Is there a gap in a chain of 4 species with biased exchange?

Each site of an infinite chain has the states |0⟩, |1⟩, |2⟩, |3⟩, and H = Σhᵢ, where hᵢ acts on 2 consecutive sites as P₁ + P₂ + P₃ + P₄ + (1/4)P₅, with orthogonal projectors on
P₁: 3|02⟩ − |20⟩
P₂: 2|03⟩ − 3|30⟩
P₃: |12⟩ − 2|21⟩
P₄: |23⟩ − 4|32⟩
P₅: the span of |11⟩, |33⟩
Bound Δ, the infimum of the positive spectrum over all finite defects and domain walls between zero-energy states.

All bounds are rounded outwards (lower ones down, upper ones up). The percentage width comes from the printed bounds, as does the factor after “at least”, which is rounded down.

The moves conserve the counts N(1), N(2) and N(3). Up to period 3, the repeating patterns on which no term acts are 0, 2, 01, 13 and 001.

Upper bounds. H maps a finite defect in such patterns only to other shapes and positions of it, and any positive level among these is at least Δ (z is the Bloch phase per step, tried at ±1). A search of hundreds of defects for low levels gave these examples:
- …000 2 000… only hops, in steps of 1. On it 10H = 10 − 3z − 3z⁻¹. At z = 1 this is 2/5.
- …222 1 222… only hops, in steps of 1. On it 5H = 5 − 2z − 2z⁻¹. At z = 1 this is 1/5.
- …000 3 000… only hops, in steps of 1. On it 13H = 13 − 6z − 6z⁻¹. At z = 1 this is 1/13.
- …0101 2 000… reaches more than 1000 shapes. Keeping 3, 10, 40, 200, 1000 of them, always adding the narrowest neighbour (widths up to 2, 5, 20, 100, 500), and minimizing ⟨H²⟩/⟨H⟩, which ignores zero modes, gives Δ ≤ 0.227, 0.0673, 0.0150, 0.01029, 0.0100600.

On 3 sites, h₁+h₂ splits the strings on which it acts into connected classes. Those with the lowest nonzero levels are:
002 020 200 (and 1 more with this spectrum): [[9,−3,0], [−3,10,−3], [0,−3,1]]/10, eigenvalues 0, 7/10, 13/10
003 030 300: [[4,−6,0], [−6,13,−6], [0,−6,9]]/13, eigenvalues 0, 7/13, 19/13
011 (and 5 more with this spectrum): 1/4
012 021 201: [[2,−4,0], [−4,17,−3], [0,−3,1]]/10, characteristic polynomial x(25x² − 50x + 7), eigenvalues 0, (5 − 3√2)/5, (5 + 3√2)/5
033 303 330: [[29,−24,0], [−24,52,−24], [0,−24,49]]/52, characteristic polynomial 2704x³ − 6760x² + 4325x − 557, eigenvalues 0.172, 0.770, 1.56
111 (and 1 more with this spectrum): 1/2
112 121 211: [[9,−8,0], [−8,20,−8], [0,−8,21]]/20, characteristic polynomial 400x³ − 1000x² + 661x − 93, eigenvalues 0.192, 0.804, 1.50
122 212 221: [[1,−2,0], [−2,5,−2], [0,−2,4]]/5, eigenvalues 0, 3/5, 7/5
231 312 321: [[5,0,−20], [0,17,−34], [−20,−34,148]]/85, characteristic polynomial x(85x² − 170x + 21), eigenvalues 0, (85 − 8√85)/85, (85 + 8√85)/85
233 323 332: [[21,−16,0], [−16,68,−16], [0,−16,81]]/68, characteristic polynomial 4624x³ − 11560x² + 8125x − 1317, eigenvalues 0.231, 0.902, 1.37

Lower bounds. Let εₘ be the least nonzero level of m consecutive terms with open ends. Terms more than 1 apart commute, so their products are ≥ 0, and ‖h‖ ≤ 1. Squaring the block and adding its translates, as Knabe did, then gives Δ ≥ (mεₘ − 1)/(m − 1), which no length below makes positive. More flexibly, a semidefinite program makes Σᵢⱼhᵢhⱼ/(m − |i − j|) − γΣhᵢ/m + Y⊗1 − 1⊗Y ≥ 0 on the block, where Y acts on the excited states of m − 1 terms, within each class of strings that they connect. Over all translates Y cancels and only distant products are missing, so H² ≥ γH and Δ ≥ γ.
m | largest matrix | εₘ ≥ | in the class of | unknowns in Y | γ | seconds
2 | 6 | 0.1322 | 231 | 6 | none | 0.04
3 | 12 | 0.0811 | 2231 | 70 | 0.00967 | 0.3
4 | 30 | 0.0548 | 01222 | 626 | 0.0100504 | 1
5 | 90 | 0.0399 | 012222 | 5259 | 0.0100504 | 26
6 | 210 | 0.0314 | 0122222 | – | not run | 1

What mattered at m = 4. Each version of that inequality is limited by a worst block state (uncertified), whose products at distance 0, 1, … add up to about the best γ, in units of its energy. With Y = 0 it has 11, 34, 39, 16% of its energy on successive terms, whereas Y forces equal shares.
version | % of its energy in the leading parts of h | products by distance | γ
Y = 0 | P₃: 51, P₁: 49 | 1.000, −1.262, 0.004, 0.0001 | none
no products beyond distance 1 | P₃: 57, P₁: 43 | 1.0000, −0.9997 | 0.000277
full | P₁: 50, P₃: 50 | 1.0000, −0.9899, ≈0, ≈0 | 0.0100504

So 0.0100504 ≤ Δ ≤ 0.0100600, a width of 0.095% of the upper bound. The level ε₆ exceeds Δ by a factor of at least 3.1.